Bounds on the pair-binding energy of an open sawtooth chain of 5 triangles in the attractive Hubbard model

The 11 sites have one orbital each, and the 15 bonds are 1–2–3–4–5–6, 1–7, 2–7, 2–8, 3–8, 3–9, 4–9, 4–10, 5–10, 5–11 and 6–11. The Hamiltonian is H = −t Σ hᵢⱼ + U Σ nᵢ↑nᵢ↓, where hᵢⱼ = Σσ (c†ᵢσ cⱼσ + h.c.) hops along a bond. Here t = 1 and U = −1, so energies are in units of t.

E(N) is the lowest energy of this finite lattice model with N electrons and any spin. We bound Δ = E(10) + E(8) − 2E(9).

Bounds are rounded outwards (lower ones down, upper ones up). Differences and percentages come from the printed numbers.

The one-electron levels are −3.0266, −2.4458, −1.6308, −0.7968, −0.2010, 1 (twice), 1.2648, 1.3703, 1.5937 and 1.8723, so nine free electrons leave an open shell, with one in the orbital at −0.2010. Site by site, the frontier orbital is (0.19, −0.15, 0.06, 0.06, −0.15, 0.19, 0.19, −0.48, 0.58, −0.48, 0.19) at −0.2010.

energy | N = 8 | N = 9 | N = 10 | second difference
free electrons | −15.8000 | −16.0010 | −16.2020 | 0.0000
least interaction energy | −4 | −4 | −5 | −1
best determinant found (upper bounds) | −17.286 | −17.797 | −18.541 | −0.233
Lanczos vector (upper bounds) | −17.427 | −17.943 | −18.704 | −0.245

The Lanczos vectors have spins 0, 1/2 and 0. To prove Δ < 0, a lower bound on E(9) must exceed the mean of its neighbours' upper bounds, −18.0655. For each N we minimize ⟨H⟩ over moments for which ⟨A†B⟩ is a positive semidefinite matrix and ⟨A†(Σnᵢ − N)⟩ = 0, averaging over the eight permutations of the sites that preserve H, and verify the dual solution in interval arithmetic. For N = 9 every multiplet has a member with total Sᶻ = ½, so that is fixed too. Rung 0 draws A and B from 1, cᵢσ, nᵢ, nᵢ↑nᵢ↓, cᵢ↑cᵢ↓ and the spins Sᵢ, and each later rung adds a family, all together with adjoints, spin-rotated images and i ↔ j.

rung | added | most moments | seconds | E(8) ≥ | E(9) ≥ | E(10) ≥ | Δ ≥ | Δ ≤
0 | – | 273 | 0.3 | −19.801 | −20.002 | −21.203 | −5.118 | 3.873
1 | nᵢ↓cᵢ↑ on the 11 sites | 389 | 0.4 | −17.548 | −18.078 | −18.805 | −0.467 | 0.025
2 | c†ⱼ↓cᵢ↑cᵢ↓ on the 15 bonds | 977 | 2.1 | −17.529 | −18.023 | −18.782 | −0.425 | −0.085
3 | nᵢcⱼ↑ on the 15 bonds | 1899 | 7.4 | −17.467 | −17.974 | −18.723 | −0.304 | −0.183
4 | c†ᵢσ cⱼσ′ and cᵢσ cⱼσ′ on the 15 bonds | 2708 | 15 | −17.463 | −17.969 | −18.721 | −0.298 | −0.193
5 | c†ₖ↓cᵢ↑cᵢ↓ on the 16 pairs i, k two bonds apart | 3952 | 40 | −17.446 | −17.959 | −18.713 | −0.273 | −0.213

Rung 2 is the first to prove Δ < 0, so no chemical potential makes N = 9 the ground state. Moving one electron between two separate copies that hold 9 each lowers their total energy by 0.213 to 0.273. The last brackets on the three energies are 0.019, 0.016 and 0.009 wide, which makes that on Δ 0.060 wide, or 24% of the trial states' |Δ|.

Rung 4 gives these bounds when it is told less about the sector. With only the mean number fixed, it admits an equal mixture of 8 and 10 electrons, so no list of operators could prove Δ < 0.

rung 4 with | E(8) ≥ | E(9) ≥ | E(10) ≥ | Δ ≥ | Δ ≤
no condition on Sᶻ | −17.463 | −18.127 | −18.721 | −0.298 | 0.123
only ⟨Σnᵢ⟩ = N | −17.463 | −18.128 | −18.721 | −0.298 | 0.125

These are some of the last rung's uncertified moments, with the symmetry-averaged trial states' in brackets.

moment | N = 8 | N = 9 | N = 10
⟨n₁⟩ | 0.748 (0.751) | 0.780 (0.782) | 0.816 (0.816)
⟨n₂⟩ | 0.756 (0.755) | 0.779 (0.778) | 0.781 (0.780)
⟨n₃⟩ | 0.864 (0.868) | 0.848 (0.848) | 0.820 (0.818)
⟨n₈⟩ | 0.666 (0.663) | 0.913 (0.914) | 1.174 (1.176)
⟨n₉⟩ | 0.438 (0.425) | 0.798 (0.795) | 1.186 (1.189)
Σ⟨nᵢ↑nᵢ↓⟩ | 1.815 (1.779) | 2.130 (2.095) | 2.698 (2.679)

Around other electron numbers, rung 3 gives:

N | E(N) ≥ | E(N) ≤ | Δ ≥ | trial Δ | Δ ≤
5 | −13.253 | −13.241 | – | – | –
6 | −15.206 | −15.187 | 0.871 | 0.907 | 0.945
7 | −16.250 | −16.226 | −0.221 | −0.162 | −0.114
8 | −17.467 | −17.427 | 0.630 | 0.685 | 0.765
9 | −17.974 | −17.943 | −0.304 | −0.245 | −0.183
10 | −18.723 | −18.704 | 1.291 | 1.366 | 1.404
11 | −18.143 | −18.099 | −0.573 | −0.518 | −0.430
12 | −18.048 | −18.012 | 0.416 | 0.517 | 0.589
13 | −17.465 | −17.408 | – | – | –